Power iteration with two-sided bounds for a lattice exciton on an open chain of four sites

The bonds ⟨ij⟩ are 1–2, 2–3, 3–4. An electron hops with amplitude −t and a hole with −t′. They have energy U on the same site and V on bonded sites. Enclose the lowest eigenvalue E₀ for
  (a) t = 2; t′ = 3; U = −3; V = 0
  (b) t = 1; t′ = 2; U = −3; V = −1
  (c) t = 1 on 2–3 and 3 elsewhere; t′ = 4 on 2–3 and 2 elsewhere; U = −2; V = −2

Bounds are rounded outwards (lower ones down, upper ones up). Percentages come from the rounded numbers as printed.

(a) Let ψ depend on the particles' sites, in the order named. No off-diagonal element is positive, so by Perron–Frobenius some ground state is nonnegative and has every symmetry. Up to the site permutation (1 4)(2 3), the amplitudes (with their weights) are ψ₁ on [1,1] (2), ψ₂ on [1,2] (2), ψ₃ on [1,3] (2), ψ₄ on [1,4] (2), ψ₅ on [2,1] (2), ψ₆ on [2,2] (2), ψ₇ on [2,3] (2), ψ₈ on [2,4] (2). The weight w counts the configurations that share an amplitude. H is symmetric for the squared norm Σ wψ², and ⟨H⟩ = Σ wψ(Hψ)/Σ wψ². On the amplitudes, H acts as
  (Hψ)₁ = −3ψ₁ − 3ψ₂ − 2ψ₅
  (Hψ)₂ = −3ψ₁ − 3ψ₃ − 2ψ₆
  (Hψ)₃ = −3ψ₂ − 3ψ₄ − 2ψ₇
  (Hψ)₄ = −3ψ₃ − 2ψ₈
  (Hψ)₅ = −2ψ₁ − 3ψ₆ − 2ψ₈
  (Hψ)₆ = −2ψ₂ − 3ψ₅ − 3ψ₆ − 5ψ₇
  (Hψ)₇ = −2ψ₃ − 5ψ₆ − 3ψ₈
  (Hψ)₈ = −2ψ₄ − 2ψ₅ − 3ψ₇

For any positive ψ, E₀ lies between the least and the greatest ratio Hψ/ψ (Collatz–Wielandt), taken entry by entry. A well-chosen constant minus H amplifies the ground state. Apply 2 − H repeatedly, removing common factors. Each row gives valid bounds, rounded outwards, with the first entry that sets each, and the best are kept:
ψ | Hψ | least ratio | greatest ratio
(1, 1, 1, 1, 1, 1, 1, 1) | (−8, −8, −8, −5, −7, −13, −10, −7) | −13.0000 (ψ₆) | −5.0000 (ψ₄)
(10, 10, 10, 7, 9, 15, 12, 9) | (−78, −90, −75, −48, −83, −152, −122, −68) | −10.1667 (ψ₇) | −6.8571 (ψ₄)
(98, 110, 95, 62, 101, 182, 146, 86) | (−826, −943, −808, −457, −914, −1799, −1358, −764) | −9.8847 (ψ₆) | −7.3709 (ψ₄)
The last ψ has ⟨H⟩ = (−161896 − 207460 − 153520 − 56668 − 184628 − 654836 − 396536 − 131408)/(19208 + 24200 + 18050 + 7688 + 20402 + 66248 + 42632 + 14792) ≤ −9.1311.

Hence −9.8847 ≤ E₀ ≤ −9.1311, a gap of 12% of the trial energy's depth below the best unsymmetrized configuration (at −3). Numerically (uncertified) E₀ ≈ −9.2120, so the lower bound has 89% of the slack.

(b) Now
  (Hψ)₁ = −3ψ₁ − 2ψ₂ − ψ₅
  (Hψ)₂ = −2ψ₁ − ψ₂ − 2ψ₃ − ψ₆
  (Hψ)₃ = −2ψ₂ − 2ψ₄ − ψ₇
  (Hψ)₄ = −2ψ₃ − ψ₈
  (Hψ)₅ = −ψ₁ − ψ₅ − 2ψ₆ − ψ₈
  (Hψ)₆ = −ψ₂ − 2ψ₅ − 3ψ₆ − 3ψ₇
  (Hψ)₇ = −ψ₃ − 3ψ₆ − ψ₇ − 2ψ₈
  (Hψ)₈ = −ψ₄ − ψ₅ − 2ψ₇

Apply −H repeatedly:
ψ | Hψ | least ratio | greatest ratio
(1, 1, 1, 1, 1, 1, 1, 1) | (−6, −6, −5, −3, −5, −9, −7, −4) | −9.0000 (ψ₆) | −3.0000 (ψ₄)
(6, 6, 5, 3, 5, 9, 7, 4) | (−35, −37, −25, −14, −33, −64, −47, −22) | −7.1112 (ψ₆) | −4.6666 (ψ₄)
(35, 37, 25, 14, 33, 64, 47, 22) | (−212, −221, −149, −72, −218, −436, −308, −141) | −6.8125 (ψ₆) | −5.1428 (ψ₄)
(212, 221, 149, 72, 218, 436, 308, 141) | (−1296, −1379, −894, −439, −1443, −2889, −2047, −906) | −6.6462 (ψ₇) | −6.0000 (ψ₃)
The last ψ has ⟨H⟩ = −6153450/947070 ≤ −6.4973.

Hence −6.6462 ≤ E₀ ≤ −6.4973, a gap of 4.3% of the trial energy's depth below the best unsymmetrized configuration (at −3). Numerically E₀ ≈ −6.5162, so the lower bound has 87% of the slack.

(c) Now
  (Hψ)₁ = −2ψ₁ − 2ψ₂ − 3ψ₅
  (Hψ)₂ = −2ψ₁ − 2ψ₂ − 4ψ₃ − 3ψ₆
  (Hψ)₃ = −4ψ₂ − 2ψ₄ − 3ψ₇
  (Hψ)₄ = −2ψ₃ − 3ψ₈
  (Hψ)₅ = −3ψ₁ − 2ψ₅ − 2ψ₆ − ψ₈
  (Hψ)₆ = −3ψ₂ − 2ψ₅ − 2ψ₆ − 5ψ₇
  (Hψ)₇ = −3ψ₃ − 5ψ₆ − 2ψ₇ − 2ψ₈
  (Hψ)₈ = −3ψ₄ − ψ₅ − 2ψ₇

Apply −H repeatedly:
ψ | Hψ | least ratio | greatest ratio
(1, 1, 1, 1, 1, 1, 1, 1) | (−7, −11, −9, −5, −8, −12, −12, −6) | −12.0000 (ψ₆) | −5.0000 (ψ₄)
(7, 11, 9, 5, 8, 12, 12, 6) | (−60, −108, −90, −36, −67, −133, −123, −47) | −11.0834 (ψ₆) | −7.2000 (ψ₄)
(60, 108, 90, 36, 67, 133, 123, 47) | (−537, −1095, −873, −321, −627, −1339, −1275, −421) | −10.3659 (ψ₇) | −8.9166 (ψ₄)
The last ψ has ⟨H⟩ = (−64440 − 236520 − 157140 − 23112 − 84018 − 356174 − 313650 − 39574)/(7200 + 23328 + 16200 + 2592 + 8978 + 35378 + 30258 + 4418) ≤ −9.9307.

Hence −10.3659 ≤ E₀ ≤ −9.9307, a gap of 5.5% of the trial energy's depth below the best unsymmetrized configuration (at −2). Numerically E₀ ≈ −9.9612, so the lower bound has 93% of the slack.